Densest packings on the oblique lattice that avoid given separations

The infinite oblique lattice consists of the integer points (x, y), with metric R² = 3x² + 2xy + 4y². Each site has an occupation n = 0 or 1. Pairs fall into symmetry classes, and no two particles may form a pair of an excluded class.

class | R² | example | pairs per site
1 | 3 | (0,0) to (1,0) | 1
2 | 4 | (0,0) to (0,1) | 1
3 | 5 | (1,0) to (0,1) | 1
4 | 9 | (0,0) to (1,1) | 1
5 | 12 | (2,0) to (0,1), no site at its midpoint | 1
5′ | 12 | (0,0) to (2,0), a site at its midpoint | 1
6 | 15 | (1,0) to (0,2) | 1
7 | 16 | (0,0) to (0,2) | 1

Bound the greatest density θ of this hard-core gas, over all configurations, when the excluded classes are {1, 2, 3, 4, 5}, {1, 2, 3, 4, 5, 5′}, {1, 2, 3, 4, 5, 5′, 6} or {1, 2, 3, 4, 5, 5′, 6, 7}.

An inequality that holds in every state of a small cluster can be averaged over all the cluster's symmetry images. That makes it a linear constraint on θ = ⟨n⟩ and on each class's P = ⟨nᵢnⱼ⟩ in any configuration, periodic or not. Below, a, b, c, … are the values on a cluster's sites, in order, and brackets give the classes of their pairs.

Excluding {1, 2, 3, 4, 5}.
On the pair a (0,0), b (1,0) [excluded], ⟨(1−a)(1−b)⟩ = 1 − 2θ ≥ 0. Hence θ ≤ 1/2.
On the triangle a (0,0), b (1,0), c (0,1) [all pairs excluded], only one particle fits, so 1 − 3θ ≥ 0. Hence θ ≤ 1/3.
On the parallelogram a (0,0), b (1,0), c (0,1), d (1,1) [all pairs excluded], only one particle fits, so 1 − 4θ ≥ 0. Hence θ ≤ 1/4.
With particles only where 2x + y ≡ 0 mod 4 (4-site cell), θ = 1/4 is attained.

Excluding {1, 2, 3, 4, 5, 5′}.
On a (0,0), b (1,0), c (2,0), d (0,1), e (1,1) [all pairs excluded], only one particle fits, so 1 − 5θ ≥ 0. Hence θ ≤ 1/5.
With particles only where 2x + y ≡ 0 mod 5 (5-site cell), θ = 1/5 is attained.

Excluding {1, 2, 3, 4, 5, 5′, 6}.
On (0,0), (2,0), (0,2) [ab excluded; ac in a further class 7, with R² = 16; bc in a further class 8, with R² = 20], the integer N = a+b−c has ⟨N⟩ = θ and ⟨N²⟩ = 3θ − 2P₇ − 2P₈, so N(N−1) ≥ 0 gives θ − P₇ − P₈ ≥ 0. On a (1,0), b (2,0), c (0,1), d (1,1), e (2,1), f (0,2), g (1,2) [ab, ac, ad, ae, af, bc, bd, be, bg, cd, ce, cf, cg, de, df, dg, ef, eg, fg excluded; ag in 7; bf in 8], N = a+b+c+d+e+f+g has ⟨N⟩ = 7θ and ⟨N²⟩ = 7θ + 2P₇ + 2P₈, so (N−1)(N−2) ≥ 0 gives 1 − 7θ + P₇ + P₈ ≥ 0. Adding these two cancels P₇ and P₈ and leaves 1 − 6θ ≥ 0. Hence θ ≤ 1/6.
With particles only where 2x − y ≡ 0 mod 6 (6-site cell), θ = 1/6 is attained.

Excluding {1, 2, 3, 4, 5, 5′, 6, 7}. The bound θ ≤ 1/6 still holds.
With the same packing, θ = 1/6 is attained.

excluded classes | sites in the largest cluster that the bound uses | upper bound | packing's density | gap relative to that density
{1, 2, 3, 4, 5} | 4 | 1/4 | 1/4 | 0
{1, 2, 3, 4, 5, 5′} | 5 | 1/5 | 1/5 | 0
{1, 2, 3, 4, 5, 5′, 6} | 7 | 1/6 | 1/6 | 0
{1, 2, 3, 4, 5, 5′, 6, 7} | 7 | 1/6 | 1/6 | 0